An organic radical with 8 nuclei, in a field

An electron spin 1/2 has H = 20 Sᶻ + Σ A S·I (model values, MHz) with 2 × ¹⁹F (I = 1/2, A = 15) and 6 × ¹H (I = 1/2, A = −1). Bound the lowest energy E at M = Sᶻ + Σ Iᶻ = −1/2 and 5/2.

Bounds are rounded outwards (lower ones down, upper ones up), and the pieces' minima and the coefficients in Hψ/ψ are rounded down. Gains and percentages come from the printed bounds.

A star of bonds has no sign problem, so by Perron–Frobenius each group's total spin K is maximal in the lowest state, K = (1, 3). Give each a piece A S·K + βSᶻ − μm, with m = Sᶻ + Kᶻ. These sum to H − μM if Σβ = 20 + μ, and then E ≥ μM + the sum of their minima. Their lower Breit–Rabi levels are −A/4 − μm − ½√(A²(K+½)² + 2Aβm + β²), or AK/2 ± β/2 − μm in the stretched states m = ±(K+½). With μ = 0, β = (20, 0) gives E ≥ −21.116 − 1.500 = −22.616 at every M.

Barta's bound is E ≥ min Hψ/ψ for any ψ > 0, with the off-diagonal elements made negative. View a group as 2K qubits with n up, and take ψ = Π zⁿ. To the diagonal energy, flip-flops add −Σ|A|z(2K − n)/2 with the electron up, and −Σ|A|n/(2z) with it down.

M = −1/2. The basis state Sᶻ = −1/2, Kᶻ = (1, −1) gives E ≤ −(20 + 15×1 + 1×1)/2 = −18. With μ = 0.3 the minima are:
  A = 15, β = 17, at m = 1/2: −3.75 − 0.15 − ½√(22.5² + 255 + 17²) ≥ −20.104
  A = −1, β = 3.3, at m = −3/2: 0.25 + 0.45 − ½√(3.5² + 9.9 + 3.3²) ≥ −2.175
So E ≥ −20.104 − 2.175 − 0.15 = −22.429. With z = (1.8, 1.5), Hψ/ψ is at least:
  electron up, Σn = 3: −27.5 + 21n₁ + 0.25n₂, least at (0, 3): −26.75
  electron down, Σn = 4: −4 − 11.667n₁ + 0.166n₂, least at (2, 2): −27.002
So E ≥ −27.002 by Barta. Diagonalizing 6 states certifies [−21.6135, −21.6134], with ⟨Kᶻ⟩ ≈ (0.89, −0.99).

M = 5/2. The basis state Sᶻ = −1/2, Kᶻ = (1, 2) gives E ≤ −(20 + 15×1 − 1×2)/2 = −16.5. With μ = 0.6 the minima are:
  A = 15, β = 15.6, at m = 1/2: −3.75 − 0.3 − ½√(22.5² + 234 + 15.6²) ≥ −19.732
  A = −1, β = 5, at m = 3/2: 0.25 − 0.9 − ½√(3.5² − 15 + 5²) ≥ −3.009
So E ≥ −19.732 − 3.009 + 1.5 = −21.241. With z = (1.7, 42), Hψ/ψ is at least:
  electron up, Σn = 6: −147.5 + 20.25n₁ + 20.5n₂, least at (2, 4): −25
  electron down, Σn = 7: −4 − 11.912n₁ + 0.488n₂, least at (2, 5): −25.384
So E ≥ −25.384 by Barta. Diagonalizing 5 states certifies [−20.4202, −20.4201], with ⟨Kᶻ⟩ ≈ (0.88, 2.00).

Each bound's distance from the upper end of E's enclosure, relative to that end's gain below the basis state. The last two bounds optimize a log ψ that is quadratic in the n's:
M | gain | pieces | Barta | quadratic, lower | quadratic, upper
−1/2 | 3.6134 | 23% | 149% | −21.82 (5.7%) | −21.6133 (<0.01%)
5/2 | 3.9201 | 21% | 127% | −20.4202 (<0.01%) | −20.4201 (<0.01%)